The Hartree–Fock weight in triplet difluorocarbene, from energy moments

Difluorocarbene, CF₂, lies in the yz plane, with z pointing from C along the bisector of its two equal bonds. It has C–F = 1.31 Å and ∠FCF = 120°. Ĥ is the Coulomb Hamiltonian of 14 electrons (10 more are frozen) in 10 orbitals: 4a₁² 3b₂² 1b₁² 5a₁² 1a₂² 4b₂² 6a₁¹ 2b₁¹ of Hartree–Fock (ROHF) in cc-pVDZ, and the 2 virtual combinations closest to the STO-3G space. Its rounded integrals define a finite-basis problem, not the continuum one. Energies are in mEh, with totals counted from E(ROHF) = −236.618 Eh. The spin-averaged Fock levels are 4a₁ −912 (77% on F), 3b₂ −796 (82% on F), 1b₁ −753 (88% on F), 5a₁ −747 (91% on F), 1a₂ −695 (100% on F), 4b₂ −672 (100% on F), 6a₁ −248 (86% on C), 2b₁ −82 (88% on C), 7a₁ 512 (64% on C) and 5b₂ 611 (68% on C). Percentages are uncertified weights of orbitals on sets of like atoms and, below, of vectors in excitations i → a of the ROHF determinant (only the largest are listed).

ψ is the lowest of 1748 ³B₁ states (in C₂v), with energy E₀. Bound w = |⟨Φ|ψ⟩|², for the ROHF determinant Φ, from its Lanczos coefficients a_k (diagonal) and b_k, which encode its energy moments, and a sharp floor under the second level. Bounds are rounded outwards. Widths are taken from the printed bounds; other table entries, intermediate steps and diagnostics use unrounded values.

As exceptions, (V/D)², the share of the variance and the share of the slack come from the printed numbers.

The second ³B₁ level (80% 5a₁ → 6a₁), rounded down, is β = 340. A verified Cholesky factorization of Ĥ − β plus a rank-one term proves that only ψ lies below it (this step needs the whole matrix, and is not timed below). So w is Φ's whole weight below 340. These are the heaviest excitations in ψ, each with the norm V and mean energy D of its part of ĤΦ, and the first-order weight (V/D)² (all uncertified):
excitation | coupling V | energy D | (V/D)² | weight in ψ
4a₁ 3b₂ → 7a₁ 5b₂ | 113 | 2336 | 0.0023 | 0.0027
4a₁ → 7a₁ | 38 | 1043 | 0.0013 | 0.0018
3b₂² → 5b₂² | 92 | 2190 | 0.0018 | 0.0017
4a₁² → 7a₁² | 89 | 2107 | 0.0018 | 0.0016
3b₂ 1b₁ → 2b₁ 5b₂ | 71 | 1883 | 0.0014 | 0.0014

Their V² make up 41% of the variance, b₁² = 294.07². With a₁ = 0, Cantelli's inequality gives w ≥ 340²/(340² + 294.07²) ≈ 0.572. Next, a₂ = 2106.02, so the Ritz values are 1053.01 ∓ √(1053.01² + 294.07²) = −40.29 and 2146.31. As E₀ is below the first, averaging (Ĥ − 2146.31)² in Φ gives w ≤ (294.07² + 2146.31²)/2186.60² ≈ 0.982 (Gauss). For the other side, the pivots of the Lanczos matrix minus β start from d₁ = −340, with d₂ = 2106.02 − 340 + 294.07²/340 = 2020.4. Closing the chain with a* = β + b₂²/d₂ = 340 + 844.21²/2020.4 = 692.7 makes β an eigenvalue, with the levels −69.7, 340 and 2528.5 (Gauss–Radau) and the lowest eigenvector (1, −0.2370, 0.2624). No spectrum with these moments has less weight below β (Chebyshev–Markov–Stieltjes), so w ≥ 1/(1 + 0.2370² + 0.2624²) ≈ 0.888.

Repeating this for 10 steps (28 ms to find a_k and b_k), the lowest levels also enclose E₀ (Lehmann, Ritz). The last column uses the uncertified w = 0.97002:
k | a_k | b_k | d_k | a* | E₀ ≥ | E₀ ≤ | w ≥ | w ≤ | width/(1 − w)
1 | 0 | 294 | −340 | 86 | −254.4 | 0 | 0.572 | 1 | 14
2 | 2106 | 844 | 2020 | 693 | −69.7 | −40.2 | 0.888 | 0.982 | 3.1
3 | 3539 | 1835 | 2846 | 1523 | −51.9 | −44.3 | 0.947 | 0.977 | 1.0
4 | 4246 | 2322 | 2723 | 2321 | −48.5 | −45.5 | 0.960 | 0.975 | 0.50
5 | 5198 | 2387 | 2877 | 2320 | −47.4 | −46.1 | 0.9660 | 0.9725 | 0.22
6 | 4737 | 1886 | 2416 | 1812 | −46.89 | −46.45 | 0.9685 | 0.9714 | 0.097
7 | 4500 | 2708 | 2688 | 3069 | −46.76 | −46.55 | 0.9693 | 0.9709 | 0.053
8 | 5308 | 2246 | 2239 | 2593 | −46.705 | −46.614 | 0.96975 | 0.97051 | 0.025
9 | 4577 | 2149 | 1984 | 2668 | −46.686 | −46.645 | 0.96990 | 0.97028 | 0.013
10 | 4532 | 2241 | 1864 | 3034 | −46.680 | −46.661 | 0.96996 | 0.97015 | 0.0063

At k = 3, 77% of the slack is in the lower bound, whose spectrum puts 0.035 at 340. The true second level has 0.0020, and the heaviest excited levels have 0.0020 at 341 (80% 5a₁ → 6a₁), 0.0018 at 821 (45% 3b₂ → 5b₂) and 0.0014 at 1048 (25% 1a₂ 2b₁ → 7a₁ 5b₂), uncertified. Lowering β to 147 or 31 would leave w ≥ 0.882 or 0.599. Knowing E₀ = −46.67 would give Eckart's w ≥ 340/386.67 ≈ 0.879, and Gordon's w ≤ 1/(1 + (46.67/294.07)²) ≈ 0.976, and then [0.959, 0.973] at k = 2, [0.9670, 0.9712] at k = 3 and [0.9688, 0.9706] at k = 4.

Varying C–F, with new orbitals each time:
C–F | b₁ | a₂ | b₂ | β | w ≥ (Cantelli) | w at k = 2 | w later | heaviest excitation
1.10 Å | 260 | 2769 | 924 | 526 | 0.803 | [0.963, 0.992] | [0.9851, 0.9886] at k = 4 | 0.085% 3b₂ 1b₁ → 2b₁ 5b₂
1.31 Å | 294 | 2106 | 844 | 340 | 0.572 | [0.888, 0.982] | [0.9685, 0.9714] at k = 6 | 0.27% 4a₁ 3b₂ → 7a₁ 5b₂
1.50 Å | 312 | 1600 | 780 | 174 | 0.237 | [0.681, 0.966] | [0.9367, 0.9405] at k = 8 | 0.61% 4a₁ 3b₂ → 7a₁ 5b₂
1.80 Å | 319 | 1019 | 675 | −23 | none | [0.077, 0.924] | [0.8457, 0.8507] at k = 13 | 1.9% 4a₁ → 7a₁
2.10 Å | 286 | 732 | 522 | −103 | none | [0, 0.895] | [0.7177, 0.7250] at k = 20 | 9.2% 4b₂ → 5b₂

So w falls at each step from 1.10 Å to 2.10 Å.